Seven impenetrable particles of unequal masses

Point particles of masses 3, 1, 3, 1, 3, 6 and 3 keep that order in a hard box of length 1. H = −Σ(1/mᵢ)∂ᵢ², and ψ vanishes at every contact, so this is a billiard in a 7-simplex. Bound its ground energy E, in units of π².

Bounds are rounded outwards (lower ones down, upper ones up). Percentages come from the printed bounds.

Equal masses m are free fermions with E = 140/m, and adding mass lowers E, so 70/3 ≤ E ≤ 140.

Let s₀, …, s₇ be the gaps. Their product φ is positive, and its local energy Hφ/φ, whose minimum is a lower bound (Barta), is 2/(3s₀s₁) + 2/(s₁s₂) + 2/(3s₂s₃) + 2/(s₃s₄) + 2/(3s₄s₅) + 1/(3s₅s₆) + 2/(3s₆s₇). Apply AM–GM with the weights (5, 8, 3, 8, 4, 3, 6)/37. The resulting monomial is least at s = (5, 13, 11, 11, 12, 7, 9, 6)/74, so π²E ≥ 8×37³/(5⁵·6⁶·7⁷·8¹⁶·9¹²·11²²·12¹⁶·13¹³·15⁵·18⁹)^(1/37), or E ≥ 39.02.

Dropping the kinetic energy of every (k + 1)-th particle turns it into a wall that may stand anywhere. A block between walls costs e/length², and by Hölder the blocks together cost at least (Σ∛e)³. Unequal blocks are triangles and tetrahedra, certified by finite elements. Their e and all cube roots are rounded down.

k | frozen particles | blocks' masses and e | cost
1 | 1, 3, 5, 7 | (1) 1; (1) 1; (6) 1/6 | (1 + 1 + 0.550)³ ≥ 16.58
1 | 2, 4, 6 | (3) 1/3; (3) 1/3; (3) 1/3; (3) 1/3 | (0.693 + 0.693 + 0.693 + 0.693)³ ≥ 21.30
2 | 1, 4, 7 | (1, 3) 3.111; (3, 6) 1.214 | (1.459 + 1.066)³ ≥ 16.09
2 | 2, 5 | (3) 1/3; (3, 1) 3.111; (6, 3) 1.214 | (0.693 + 1.459 + 1.066)³ ≥ 33.32
2 | 3, 6 | (3, 1) 3.111; (1, 3) 3.111; (3) 1/3 | (1.459 + 1.459 + 0.693)³ ≥ 47.08
3 | 1, 5 | (1, 3, 1) 10.83; (6, 3) 1.214 | (2.212 + 1.066)³ ≥ 35.22
3 | 2, 6 | (3) 1/3; (3, 1, 3) 7.028; (3) 1/3 | (0.693 + 1.915 + 0.693)³ ≥ 35.96
3 | 3, 7 | (3, 1) 3.111; (1, 3, 6) 6.090 | (1.459 + 1.826)³ ≥ 35.44
3 | 4 | (3, 1, 3) 7.028; (3, 6, 3) 3.907 | (1.915 + 1.575)³ ≥ 42.50

Each particle moves in k of its k + 1 rows, so E ≥ 16.58 + 21.30 ≥ 37.88, E ≥ (16.09 + 33.32 + 47.08)/2 ≥ 48.24 and E ≥ (35.22 + 35.96 + 35.44 + 42.50)/3 ≥ 49.70. From above, try Πsᵃ, with a power a for each gap.

gap | adjacent Σ1/m | a | Σ(1/m)/(2a − 1) | mean s
s₀ | 1/3 | 1 | 1/3 | 3/31 = 0.097
s₁ | 1/3 + 1 = 4/3 | 7/4 | 8/15 | 4.5/31 = 0.145
s₂ | 1 + 1/3 = 4/3 | 7/4 | 8/15 | 4.5/31 = 0.145
s₃ | 1/3 + 1 = 4/3 | 7/4 | 8/15 | 4.5/31 = 0.145
s₄ | 1 + 1/3 = 4/3 | 7/4 | 8/15 | 4.5/31 = 0.145
s₅ | 1/3 + 1/6 = 1/2 | 5/4 | 1/3 | 3.5/31 = 0.113
s₆ | 1/6 + 1/3 = 1/2 | 5/4 | 1/3 | 3.5/31 = 0.113
s₇ | 1/3 | 1 | 1/3 | 3/31 = 0.097

With Σ(2a + 1) = 31 and the fourth column's sum, Dirichlet's integral gives π²E ≤ 30×29×(52/15)/4. A polynomial factor improves on it:

degree | terms | E ≤ | excess over 49.70 | time
0 | 1 | 76.40 | 54% | 4 ms
1 | 8 | 76.10 | 53% | 4 ms
2 | 36 | 69.37 | 40% | 6 ms
3 | 120 | 67.67 | 36% | 20 ms

So 49.70 ≤ E ≤ 67.67, where the lower bound is that of k = 3. The last trial state has the mean gaps (0.095, 0.149, 0.150, 0.150, 0.149, 0.108, 0.106, 0.093).